Bottom of the lowest band, from local energies, in a simple cubic lattice with space group P2₁3

A particle in the infinite continuum has H = −∇² + V, where

V = 0.8 C₁ − 2.5 C₂
C₁ = sin(x + y) + sin(x − y) + cyclic
C₂ = cos x cos y cos z

Lengths are in units of a/2π and energies of (2πħ/a)²/2m, for a cube of side a. Reciprocal vectors G = (h, j, l) have integer entries, and |G|² = h² + j² + l². Bound the least energy E₀, which is measured from V's mean. “+ cyclic” adds the two images, under x → y → z → x, of all the terms before it in its sum.

Bounds are rounded outwards (lower ones down, upper ones up). Percentages come from the printed numbers.

Term by term V ≥ −(0.8×6 + 2.5×1) = −7.3, and subdividing the cell proves V ≥ v = −3.72. To improve on E₀ ≥ −3.72, write H = (∇ + ∇S)†·(∇ + ∇S) + ε, with S real and periodic. Here ε = V + ∇²S − |∇S|² is the local energy of exp(−S). The first term is nonnegative and annihilates exp(−S), so min ε ≤ E₀ ≤ max ε (Barta).

Build S from C₁ and C₂. Each symmetrized wave C below has −∇²C = tC, so its coefficient in ∇Cᵢ·∇Cⱼ is that in CᵢCⱼ times (tᵢ + tⱼ − t)/2.

wave | t | size at most
C₁ | 2 | 6
C₂ | 3 | 1
C₃ = cos 2x + cos 2y + cos 2z | 4 | 3
C₄ = sin(2x + z) + sin(2x − z) + cyclic | 5 | 6
C₅ = sin 2x cos y sin z + cyclic | 6 | 3
C₆ = cos(2x + 2y) + cos(2x − 2y) + cyclic | 8 | 6
C₇ = sin 2x cos 2y cos z + cyclic | 9 | 3
C₈ = cos 2x cos 2y cos 2z | 12 | 1

C₁² = 3 + 4 C₅ − (1/2) C₆, so |∇C₁|² = 6 − 4 C₅ + C₆
C₁C₂ = (1/4) C₄ + (1/2) C₇, so ∇C₁·∇C₂ = −C₇
C₂² = 1/8 + (1/8) C₃ + (1/16) C₆ + (1/8) C₈, so |∇C₂|² = 3/8 + (1/8) C₃ − (1/16) C₆ − (3/8) C₈

For S = s₁C₁ + s₂C₂, ε has mean −6 s₁² − 0.375 s₂², and its terms include C₁ times 0.8 − 2 s₁ and C₂ times −2.5 − 3 s₂.

The coefficients 0.4 and −5/6 would make ∇²S cancel V. Tuned for a term-by-term estimate, S = 0.2 C₁ − 0.8 C₂ gives
ε = −0.48 + 0.4 C₁ − 0.1 C₂ − 0.08 C₃ + 0.16 C₅ − 0.32 C₇ + 0.24 C₈.
The waves add up to at most 4.4200 in size, so E₀ ≥ −4.900, which is no better than v.

Tuned for the true minimum, S = 0.24 C₁ − 0.6 C₂ gives
ε = −0.4806 + 0.32 C₁ − 0.7 C₂ − 0.045 C₃ + 0.2304 C₅ − 0.0351 C₆ − 0.288 C₇ + 0.135 C₈.
At (0, 0, 0), ε ≈ −1.391, and subdivision proves −1.411 ≤ ε ≤ 1.29 everywhere.

Since min ε is concave in S, it can be maximized numerically, and then proved by subdivision. The listed waves join S in order of their terms' sizes in the last ε above. The shortfall is measured from the upper end of −0.9765 ≤ E₀ ≤ −0.9764, which Ritz's method and a Schur complement give in 605 fully symmetric functions (the ground state is positive, so it has that symmetry).

waves in S | rounded coefficients of C₁, C₂ | E₀ ≥ | relative shortfall | time
C₁ and C₂ | 0.25, −0.61 | −1.406 | 44% | 0.2 s
+ C₅, C₇ | 0.29, −0.71 | −1.230 | 26% | 2.5 s
+ C₃, C₄, C₆, C₈ | 0.30, −0.74 | −1.101 | 13% | 0.4 s
+ 8 more from the previous row's ε | 0.32, −0.76 | −1.054 | 7.9% | 0.7 s

Add one wave to C₁ and C₂ and optimize again. C₃ with a rounded coefficient of −0.0093 gives E₀ ≥ −1.373 (removing 7.7% of the shortfall) and C₇ with −0.027 gives −1.291 (27%). C₄, C₅, C₆ and C₈ each remove little or nothing.

Second-order perturbation theory gives −0.8²×3/2 − 2.5²×(1/8)/3 ≈ −1.220, which is provably too low, by about 25% of |E₀|.